One electron on the bare nuclei of C₅H₄N₂O (SMILES O=Nc1ccccn1)

The 12 nuclei of C₅H₄N₂O are fixed by this idealized Z-matrix, in bohr and degrees:
O1
N2 O1 2.35
C3 N2 2.6 O1 114.5
C4 C3 2.65 N2 123 O1 −17
C5 C4 2.65 C3 119.5 N2 −179
C6 C5 2.6 C4 119 C3 0
C7 C6 2.6 C5 118 C4 0
N8 C7 2.55 C6 124 C5 0
H9 C4 2.05 C3 121 N2 1
H10 C5 2.05 C4 120.5 C3 180
H11 C6 2.05 C5 121 C4 180
H12 C7 2.05 C6 121 C5 180
One nonrelativistic electron in ℝ³ has H = −½Δ − Σ Zᵢ/rᵢ in atomic units. We enclose the deepest levels of this ion, C₅H₄N₂O⁵⁵⁺.

Bounds are rounded outwards (lower ones down, upper ones up). Percentages come from the printed numbers.

Near a nucleus Z, the other 11 attract by Φ + U₁ + U₂ + …, where the multipole Uₗ has the angular mean square (Mₗrˡ)²/(2l+1), so M₁ is the field. Its 1s level should be near e = −Z²/2 − Φ. Distances are shown rounded, but all sums use them unrounded.
O1: Φ = 7/2.35 + 6/4.17 + 6/5.06 + 6/7.69 + 6/9.11 + 6/8.51 + 7/6.40 + 1/4.63 + 1/8.999 + 1/11.1 + 1/10.2 ≈ 9.357, so e ≈ −41.357. The fields, 1.3 from N2, 0.35 from C3, 0.23 from C4, 0.17 from N8 and 7 more, combine to M₁ = 2.11; M₂ = 0.612 and M₃ = 0.232.
N2: Φ = 8/2.35 + 6/2.6 + 6/4.61 + 6/6.998 + 6/7.81 + 6/6.70 + 7/4.35 + 1/5.14 + 1/8.69 + 1/9.86 + 1/8.24 ≈ 11.675, so e ≈ −36.175. The fields, 1.4 from O1, 0.89 from C3, 0.37 from N8, 0.28 from C4 and 7 more, combine to M₁ = 1.78; M₂ = 0.717 and M₃ = 0.347.
C3: Φ = 8/4.17 + 7/2.6 + 6/2.65 + 6/4.58 + 6/5.22 + 6/4.36 + 7/2.52 + 1/4.10 + 1/6.45 + 1/7.26 + 1/6.16 ≈ 14.185, so e ≈ −32.185. The fields, 1.1 from N8, 1.0 from N2, 0.85 from C4, 0.46 from O1 and 7 more, combine to M₁ = 0.330; M₂ = 0.757 and M₃ = 0.351.
C4: Φ = 8/5.06 + 7/4.61 + 2×6/2.65 + 6/4.52 + 6/5.11 + 7/4.50 + 1/2.05 + 1/4.09 + 1/6.40 + 1/7.15 ≈ 12.712, so e ≈ −30.712. The fields, 0.85 from C3, 0.85 from C5, 0.35 from N8, 0.33 from N2 and 7 more, combine to M₁ = 1.45; M₂ = 0.579 and M₃ = 0.232.
C5: Φ = 8/7.69 + 7/6.998 + 6/4.58 + 6/2.65 + 6/2.6 + 6/4.46 + 7/5.25 + 1/4.07 + 1/2.05 + 1/4.06 + 1/6.34 ≈ 11.740, so e ≈ −29.740. The fields, 0.89 from C6, 0.85 from C4, 0.30 from C7, 0.29 from C3 and 7 more, combine to M₁ = 1.64; M₂ = 0.525 and M₃ = 0.250.
C6: Φ = 8/9.11 + 7/7.81 + 6/5.22 + 6/4.52 + 2×6/2.6 + 7/4.55 + 1/6.38 + 1/4.05 + 1/2.05 + 1/4.06 ≈ 11.544, so e ≈ −29.544. The fields, 0.89 from C5, 0.89 from C7, 0.34 from N8, 0.29 from C4 and 7 more, combine to M₁ = 1.68; M₂ = 0.526 and M₃ = 0.255.
C7: Φ = 8/8.51 + 7/6.70 + 6/4.36 + 6/5.11 + 6/4.46 + 6/2.6 + 7/2.55 + 1/7.16 + 1/6.33 + 1/4.06 + 1/2.05 ≈ 11.966, so e ≈ −29.966. The fields, 1.1 from N8, 0.89 from C6, 0.31 from C3, 0.30 from C5 and 7 more, combine to M₁ = 1.71; M₂ = 0.594 and M₃ = 0.286.
N8: Φ = 8/6.40 + 7/4.35 + 6/2.52 + 6/4.50 + 6/5.25 + 6/4.55 + 6/2.55 + 1/6.36 + 1/7.30 + 1/6.39 + 1/3.89 ≈ 12.093, so e ≈ −36.593. The fields, 0.94 from C3, 0.92 from C7, 0.37 from N2, 0.30 from C4 and 7 more, combine to M₁ = 1.83; M₂ = 0.616 and M₃ = 0.251.

Cutting space into disjoint balls and their exterior, with Neumann conditions, lowers every level. For a nucleus alone in a ball of radius d, the slopes of hydrogen's regular s and p solutions at Zd give floors, in units of Z²: O (d = 0.9) has its first two levels above −0.501×64 and −0.167×64; N (d = 0.8) has its first two levels above −0.503×49 and −0.181×49; C (d = 0.8) has its first two levels above −0.509×36 and −0.193×36; H (d = 0.6) has no level under −2.557. In C3's ball the others attract by at most Σ Z/(distance − 0.8) ≈ 8/3.37 + 7/1.8 + 6/1.85 + 6/3.78 + 6/4.42 + 6/3.56 + 7/1.72 + 1/3.30 + 1/5.65 + 1/6.46 + 1/5.36, which rounds up to 19.1. The exterior's potential is harmonic, so it is lowest on some ball's surface. For each ball, here are that attraction, the floors under its first two levels, and the floor under the potential on its surface.
ball | others | first | second | surface
O1 | 12.4 | −44.5 | −23.1 | −21.3
N2 | 15.5 | −40.2 | −24.4 | −24.3
C3 | 19.1 | −37.5 | −26.1 | −26.6
C4 | 16.6 | −35.0 | −23.6 | −24.1
C5 | 15.3 | −33.7 | −22.3 | −22.8
C6 | 15.1 | −33.5 | −22.1 | −22.6
C7 | 15.8 | −34.2 | −22.8 | −23.3
N8 | 15.8 | −40.5 | −24.7 | −24.6
H9 (the worst H) | 14.8 | −17.4 | – | −16.5
So at most 8 levels lie under ρ = −26.6, set by C3's surface, and the ground energy is at least −44.5, against −1568 for the united atom.

With that count, Temple's lower bound lies about σ²/(−26.6 − e) under the energy of a trial function with variance σ². A plain 1s has σ² ≈ M₁²/Z² + 9M₂²/2Z⁴ + 45M₃²/Z⁶. The factor 1 + Σ Uₗ(1/(lZ²) + r/((l+1)Z)), over l ≤ L, cancels those multipoles and gains about 9M₁²/4Z⁴ + 15M₂²/2Z⁶ + 525M₃²/8Z⁸.
O1: σ² ≈ 2.11²/64 + 0.612²/910 + 0.232²/5825 ≈ 0.070, and with every remainder bounded it is at most 0.071, costing 0.071/14.8 = 0.0048. Polarizing gains 0.0024 + 1.1×10⁻⁵ + 2.1×10⁻⁷, and leaves σ² ≤ 0.00064, 6.2×10⁻⁵, 4.9×10⁻⁵ for L = 1, 2, 3.
N2: σ² ≈ 1.78²/49 + 0.717²/534 + 0.347²/2614 ≈ 0.066, and with every remainder bounded it is at most 0.067, costing 0.067/9.58 = 0.0070. Polarizing gains 0.0030 + 3.3×10⁻⁵ + 1.4×10⁻⁶, and leaves σ² ≤ 0.0011, 0.00014, 7.5×10⁻⁵ for L = 1, 2, 3.
C3: σ² ≈ 0.330²/36 + 0.757²/288 + 0.351²/1037 ≈ 0.0051, and with every remainder bounded it is at most 0.0053, costing 0.0053/5.59 = 0.00095. Polarizing gains 0.00019 + 9.2×10⁻⁵ + 4.8×10⁻⁶, and leaves σ² ≤ 0.0023, 0.00015, 1.4×10⁻⁵ for L = 1, 2, 3.
C4: σ² ≈ 1.45²/36 + 0.579²/288 + 0.232²/1037 ≈ 0.060, and with every remainder bounded it is at most 0.060, costing 0.060/4.11 = 0.015. Polarizing gains 0.0037 + 5.4×10⁻⁵ + 2.1×10⁻⁶, and leaves σ² ≤ 0.0016, 0.00020, 0.00013 for L = 1, 2, 3.
C5: σ² ≈ 1.64²/36 + 0.525²/288 + 0.250²/1037 ≈ 0.076, and with every remainder bounded it is at most 0.077, costing 0.077/3.14 = 0.025. Polarizing gains 0.0047 + 4.4×10⁻⁵ + 2.4×10⁻⁶, and leaves σ² ≤ 0.0015, 0.00027, 0.00019 for L = 1, 2, 3.
C6: σ² ≈ 1.68²/36 + 0.526²/288 + 0.255²/1037 ≈ 0.079, and with every remainder bounded it is at most 0.081, costing 0.081/2.94 = 0.028. Polarizing gains 0.0049 + 4.4×10⁻⁵ + 2.5×10⁻⁶, and leaves σ² ≤ 0.0015, 0.00030, 0.00022 for L = 1, 2, 3.
C7: σ² ≈ 1.71²/36 + 0.594²/288 + 0.286²/1037 ≈ 0.083, and with every remainder bounded it is at most 0.084, costing 0.084/3.37 = 0.025. Polarizing gains 0.0051 + 5.7×10⁻⁵ + 3.2×10⁻⁶, and leaves σ² ≤ 0.0018, 0.00035, 0.00024 for L = 1, 2, 3.
N8: σ² ≈ 1.83²/49 + 0.616²/534 + 0.251²/2614 ≈ 0.069, and with every remainder bounded it is at most 0.069, costing 0.069/9.99 = 0.0069. Polarizing gains 0.0031 + 2.4×10⁻⁵ + 7.2×10⁻⁷, and leaves σ² ≤ 0.00085, 0.00012, 7.7×10⁻⁵ for L = 1, 2, 3.

Lehmann's method treats the 8 functions together: if (H−λ)(H−ρ) is negative on the span of m of them, m levels lie between λ and ρ. Terms between sites are bounded by Cauchy–Schwarz. This and Ritz's upper bounds take 1.3 s of interval arithmetic. The table has each level's enclosure without polarization, its widths before rounding as L grows, and the best enclosure.
level | near | L=0 | widths at L=1, 2, 3 | best | width/Φ
1 | O1 | [−41.3617, −41.3569] | 4×10⁻⁵, 4×10⁻⁶, 3×10⁻⁶ | [−41.359394, −41.359390] | 4×10⁻⁵%
2 | N8 | [−36.6001, −36.5931] | 8×10⁻⁵, 1×10⁻⁵, 7×10⁻⁶ | [−36.596355, −36.596348] | 6×10⁻⁵%
3 | N2 | [−36.1825, −36.1754] | 0.0001, 1×10⁻⁵, 7×10⁻⁶ | [−36.178493, −36.178485] | 7×10⁻⁵%
4 | C3 | [−32.18614, −32.18519] | 0.0004, 3×10⁻⁵, 3×10⁻⁶ | [−32.185482, −32.185477] | 4×10⁻⁵%
5 | C4 | [−30.727, −30.712] | 0.0004, 5×10⁻⁵, 3×10⁻⁵ | [−30.71584, −30.71580] | 0.0003%
6 | C7 | [−29.992, −29.966] | 0.0005, 0.0001, 7×10⁻⁵ | [−29.97164, −29.97157] | 0.0006%
7 | C5 | [−29.765, −29.739] | 0.0005, 9×10⁻⁵, 6×10⁻⁵ | [−29.74468, −29.74461] | 0.0006%
8 | C6 | [−29.572, −29.543] | 0.0005, 0.0001, 7×10⁻⁵ | [−29.54874, −29.54866] | 0.0007%

The N levels spread over at least 0.417, from N8 up to N2. The C levels spread over at least 2.63, from C3 up to C6. To more digits C7's e is in [−29.9664120, −29.9664119], so level 6 lies between 0.00515 and 0.00523 below it. The balls' −44.5 was 7.6% too low.